Stretching zero-point energy of 1,2-cyclobutanedione

Consider the 4 bonds to hydrogen of 1,2-cyclobutanedione (SMILES O=C1CCC1=O), leaving out all other motion: 1, 2, 3 and 4 are C–H (1.101 Å, a = 1.94 Å⁻¹). With Δrᵢ a bond's extension and aᵢ its Morse parameter, let xᵢ = aᵢΔrᵢ ∈ ℝ, pᵢ = −i∂/∂xᵢ and yᵢ = 1 − exp(−xᵢ). Wilson's kinetic matrix and B3LYP/def2-SVP force constants, rounded and without couplings under 0.4%, give symmetric matrices g and f. In cm⁻¹, H = p·gp + y·fy, with

p·gp = 68.2(p₁² + p₂² + p₃² + p₄²) − 3.3(p₁p₂ + p₃p₄),
y·fy = 35400(y₁² + y₂² + y₃² + y₄²) + 400(y₁y₂ + y₃y₄).

Bound its lowest eigenvalue E. All claims are about this model, not about experiment.

Bounds, including any figure marked "at least", are rounded outwards (lower ones down, upper ones up); within lower bounds, ε and d·η/2 are rounded up, and the bonds' energies down. The percentages below come from the printed numbers.

Uncoupled, each bond would be a Morse oscillator with energy √(gᵢᵢfᵢᵢ) − gᵢᵢ/4, in all 4·1536.7454 = 6146.9816. Since |2gᵢⱼpᵢpⱼ| ≤ ε(gᵢᵢpᵢ² + gⱼⱼpⱼ²) for ε = |gᵢⱼ|/√(gᵢᵢgⱼⱼ), and likewise for f, paying for the cross terms leaves the shares (0.975, 0.975, 0.975, 0.975) of the gᵢᵢ and (0.994, 0.994, 0.994, 0.994) of the fᵢᵢ. So E ≥ 4·1513.01 = 6052.04, and with one quantum in bond 1 the next level is at least 8978.33.

Completing a square with any vector field F(x) gives p·gp ≥ div F − F·g⁻¹F. Take F = N(y − η) for a matrix N with diagonal d, so that div F = Σdᵢ(1 − yᵢ), and put η = f⁻¹d/2. What remains is a quadratic form, and

E ≥ tr N − d·η/2 whenever f − Nᵀg⁻¹N ⪰ 0.

For N = diag(1539.2, 1539.2, 1539.2, 1539.2) that matrix has the pivots 642, 1.30, 642, 1.30, and E ≥ 6156.8 − 66.55. The choice N = √(gf) makes the matrix vanish. Its trace is half the sum of the harmonic frequencies 3078.4, 3078.4, 3136.1, 3136.1, which before their rounding is at least 6214.4893. It has d = (1553.62, 1553.62, 1553.62, 1553.62) and η = (0.0218, 0.0218, 0.0218, 0.0218), whose unrounded values give d·η/2 ≤ 67.8018. A rounded version that passes the test exactly is N = [1553.62, −14.41, 0, 0; −14.41, 1553.62, 0, 0; 0, 0, 1553.62, −14.41; 0, 0, −14.41, 1553.62], which gives 6146.678.

From above, take the product of exp(−bᵢ(1 − mᵢ)xᵢ + bᵢyᵢ), with b = (22.78, 22.78, 22.78, 22.78) and means ⟨y⟩ = m = (0.0218, 0.0218, 0.0218, 0.0218). Its energy is 3039.455 (kinetic) + 3040.235 (variances) + 67.674 (m·fm). Ritz's method multiplies it by polynomials in y. Each distance below is to the best opposite bound, 6146.692724 or 6146.692726, relative to the anharmonic correction 67.8018.

method | bound | distance | time
N diagonal | ≥ 6090.25 | 83% | 20 ms
N on bonds that meet (8 entries) | ≥ 6146.6875 | 0.0077% | 20 ms
N full (16 entries) | ≥ 6146.6875 | 0.0077% | 5 ms
degree 0 (1 function) | ≤ 6147.37 | 1.0% | 20 ms
degree 2 (15 functions) | ≤ 6146.703 | 0.015% | 20 ms
degree 4 (70 functions) | ≤ 6146.692734 | 1.5×10⁻⁵% | 30 ms
degree 6 (210 functions) | ≤ 6146.692726 | 2.9×10⁻⁶% | 50 ms

Temple's inequality, with the variance 0.0006984 at degree 6 and the next level's bound 8978.33, gives E ≥ 6146.692724. That beats the full N. So 6146.692724 ≤ E ≤ 6146.692726 for 1,2-cyclobutanedione, and the uncoupled value is too high by at least 0.28.

Forcing some entries of N to zero, and maximizing its trace again, shows what the 3 kinds of pair with the largest |NᵢⱼNⱼᵢ| are worth; the loss is the fall in the lower bound. Couplings are relative to the geometric mean of the diagonal, and the correlation of the y's is the Ritz state's.

pairs | bonds | in g | in f | correlation | loss
(1,2) (3,4) | C–H, C–H | −0.024 | 0.006 | −0.015 | 56
(1,3) (2,4) | C–H, C–H | 0 | 0 | 0.000 | <0.3
(1,4) (2,3) | C–H, C–H | 0 | 0 | 0.000 | <0.3

For other masses, recalculate the full N, and the Ritz value at degree 6 with b and m adapted to the new g. A deuteron on bond 1 makes g₁₁ = 36.75 and 5741.1529 ≤ E ≤ 5741.1586.

Gaps and ratios use the printed bounds unless stated. Intermediate decimals and uncertified values are each rounded from full precision. The final lower bound is from Temple's inequality. The rounded N that is printed proves less.